One electron on the bare nuclei of C₄H₇ClO (SMILES COC1(Cl)CC1)

The 13 nuclei of C₄H₇ClO are fixed by this idealized Z-matrix, in bohr and degrees:
C1
O2 C1 2.7
C3 O2 2.75 C1 114
Cl4 C3 3.35 O2 119 C1 65
C5 C3 2.85 O2 114 C1 −150
C6 C5 2.85 C3 60 O2 110
H7 C1 2.05 O2 110 C3 −70
H8 C1 2.05 O2 108 C3 170
H9 C1 2.05 O2 111 C3 50
H10 C5 2.05 C3 118 C6 −110
H11 C5 2.05 C3 119 C6 110
H12 C6 2.05 C3 118 C5 −110
H13 C6 2.05 C3 118 C5 110
One nonrelativistic electron in ℝ³ has H = −½Δ − Σ Zᵢ/rᵢ in atomic units. We enclose the deepest levels of this ion, C₄H₇ClO⁵⁵⁺.

Bounds are rounded outwards (lower ones down, upper ones up). Percentages come from the printed numbers.

Near a nucleus Z, the other 12 attract by Φ + U₁ + U₂ + …, where the multipole Uₗ has the angular mean square (Mₗrˡ)²/(2l+1), so M₁ is the field. Its 1s level should be near e = −Z²/2 − Φ. Distances are shown rounded, but all sums use them unrounded.
Cl4: Φ = 6/6.21 + 8/5.26 + 6/3.35 + 6/5.30 + 6/5.23 + 1/5.64 + 1/8.13 + 1/6.66 + 1/7.04 + 1/5.51 + 1/5.36 + 1/6.96 ≈ 7.661, so e ≈ −152.161. The fields, 0.53 from C3, 0.29 from O2, 0.22 from C6, 0.21 from C5 and 8 more, combine to M₁ = 1.40; M₂ = 0.263 and M₃ = 0.057.

Cutting space into disjoint balls and their exterior, with Neumann conditions, lowers every level. For a nucleus alone in a ball of radius d, the slopes of hydrogen's regular s and p solutions at Zd give floors, in units of Z²: Cl (d = 0.9) has its first two levels above −0.501×289 and −0.126×289; O (d = 0.6) has no level under −0.509×64; C (d = 0.7) has no level under −0.522×36; H (d = 0.6) has no level under −2.557. In O2's ball the others attract by at most Σ Z/(distance − 0.6) ≈ 6/2.1 + 6/2.15 + 17/4.66 + 6/4.10 + 6/4.21 + 1/3.31 + 1/3.26 + 1/3.33 + 1/4.38 + 1/5.81 + 1/5.93 + 1/4.56, which rounds up to 13.9. The exterior's potential is harmonic, so it is lowest on some ball's surface. For each ball, here are that attraction, the floors under its first two levels, and the floor under the potential on its surface.
ball | others | first | second | surface
C1 | 13.6 | −32.4 | – | −22.2
O2 | 13.9 | −46.5 | – | −27.3
C3 | 19.3 | −38.1 | – | −27.9
Cl4 | 9.5 | −154.3 | −46.0 | −28.4
C5 | 14.7 | −33.5 | – | −23.3
C6 | 15.0 | −33.8 | – | −23.6
H12 (the worst H) | 14.5 | −17.1 | – | −16.2
So at most one level lies under ρ = −46.5, set by O2's first level, and the ground energy is at least −154.3, against −1568 for the united atom. The balls tried give no ρ a full hartree above the 1s levels of C and O, so those aren't enclosed.

With that count, Temple's lower bound lies about σ²/(−46.5 − e) under the energy of a trial function with variance σ². A plain 1s has σ² ≈ M₁²/Z² + 9M₂²/2Z⁴ + 45M₃²/Z⁶. The factor 1 + Σ Uₗ(1/(lZ²) + r/((l+1)Z)), over l ≤ L, cancels those multipoles and gains about 9M₁²/4Z⁴ + 15M₂²/2Z⁶ + 525M₃²/8Z⁸.
Cl4: σ² ≈ 1.40²/289 + 0.263²/18560 + 0.057²/536390 ≈ 0.0068, and with every remainder bounded it is at most 0.0068, costing 0.0068/106 = 6.4×10⁻⁵. Polarizing gains 5.3×10⁻⁵ + 2.1×10⁻⁸ + 3.1×10⁻¹¹, and leaves σ² ≤ 4.2×10⁻⁶, 2.7×10⁻⁸, 2.0×10⁻⁸ for L = 1, 2, 3.

Temple's and Ritz's bounds take 0.1 s of interval arithmetic. The table has the level's enclosure without polarization, its widths before rounding as L grows, and the best enclosure.
level | near | L=0 | widths at L=1, 2, 3 | best | width/Φ
1 | Cl4 | [−152.161250, −152.161184] | 4×10⁻⁸, 2×10⁻¹⁰, 2×10⁻¹⁰ | [−152.161237797, −152.161237795] | 3×10⁻⁸%

To more digits Cl4's e is in [−152.1611850, −152.1611849], so level 1 lies between 5.27×10⁻⁵ and 5.29×10⁻⁵ below it. The balls' −154.3 was 1.4% too low.